Delsarte–Yudin bounds for 7 particles on a circle with the double-Gaussian potential exp(−0.6r²) − 0.5 exp(−1.8r²)

N = 7 classical particles lie on the unit circle in ℝ², and r is the chord between two. The energy E sums exp(−0.6r²) − 0.5 exp(−1.8r²) over all 21 pairs, and E₀ is its minimum. Particles may coincide.

Bounds, including those on the energy's second difference in N, are rounded outwards (lower ones down, upper ones up). Gaps and the slack on the trial come from the printed bounds.

Write exp(−0.6r²) − 0.5 exp(−1.8r²) as f(t), with t = x·y = 1 − r²/2. For a pair at the angle θ put P_k(t) = cos kθ. By the addition theorem, each structure factor S_k = 1 + (2/7) Σ_pairs P_k(t) is a sum of squares. For h = Σ c_k P_k,
E = 24.5 c₀ − 3.5 h(1) + Σ_pairs (f − h) + 3.5 Σ_(k≥1) c_k S_k,
so E₀ ≥ 24.5 c₀ − 3.5 h(1) if h ≤ f and c₁, c₂, … ≥ 0. Numerically f = 0.310 + 0.245 P₁ + 0.00581 P₂ − 0.0327 P₃ − 0.0187 P₄ − 0.00683 P₅ − 0.00198 P₆ + … The negative P₃ term rules out h = f.

Linear programs find h, and interval arithmetic proves h ≤ f. The dual optimum (uncertified) gives a particle w partners at each contact point t, and its first negative S_k shows the least degree worth trying next.
degree | t (w) with w ≥ 0.01 | f(t) | lower bound | next S_k ≤ −0.002 (k ≤ 30) | seconds
1 | −0.337 (5.2), 1 (0.76) | 0.197, 0.5 | 4.946 | S₂ = −2.3 | 0.03
2 | −0.5 (4.7), 1 (1.3) | 0.163, 0.5 | 4.9963 | – | 0.04

The best of 300 descents puts the particles on 3 sites, to within r = 0.02: 1 site holding 3 and 2 sites holding 2. Pairs of sites lie at t = −0.577 (×2), −0.335 (×1). Its S_k start 0.069, 0.39, 6.7, 0.0016, 1.1, 5.9. Its verified energy gives 4.9963 ≤ E₀ ≤ 5.0784. Random positions average 6.512, so the correlation energy (the amount that the upper bound saves) is 1.434. Relative to the correlation energy, the gap is 9.2% at degree 1 and 5.7% at 2.

A short certificate is exactly
h = 0.275 + 0.213 P₁ + 0.011 P₂,
with h ≤ f proved on 9 subintervals. It has h(1) = 0.499 against f(1) = 0.5, so E₀ ≥ 4.9910. Its slack on the trial is 0.0874. From unrounded values, the S_k supply 75.9% of that, including S₁ (58.5%) and S₂ (17.4%). The table shares out the rest, assigning the trial's pairs to the nearest local minimum of f − h.
t | P₁, P₂ | f | h | pairs | share of slack
−0.495 | −0.495, −0.51 | 0.1640 | 0.1640 | 16 | 18.4%
1 | 1, 1 | 0.5000 | 0.4990 | 5 | 5.7%

The same h gives E₀ ≥ 0.1375N² − 0.2495N for every N.
N | lower | trial's sites × occupancy | upper
5 | 2.1900 | 2×2 + 1×1 | 2.2585
6 | 3.45300 | 3×2 | 3.45649
7 | 4.9910 | 1×3 + 2×2 | 5.0784
8 | 6.8040 | 2×3 + 1×2 | 6.8821
9 | 8.8920 | 3×3 | 8.9021
With the best bounds for 7, this puts E₀(8) − 2E₀(7) + E₀(6) between 0.10 and 0.35.

Must particles come close? If all pairs have r ≥ r₀, h ≤ f is only needed there, and degree 30 gives E ≥ 5.0027 for r₀ = 0.05, E ≥ 5.0295 for r₀ = 0.1 and E ≥ 5.1218 for r₀ = 0.2. The last exceeds the upper bound, so every ground state has a pair with r < 0.2.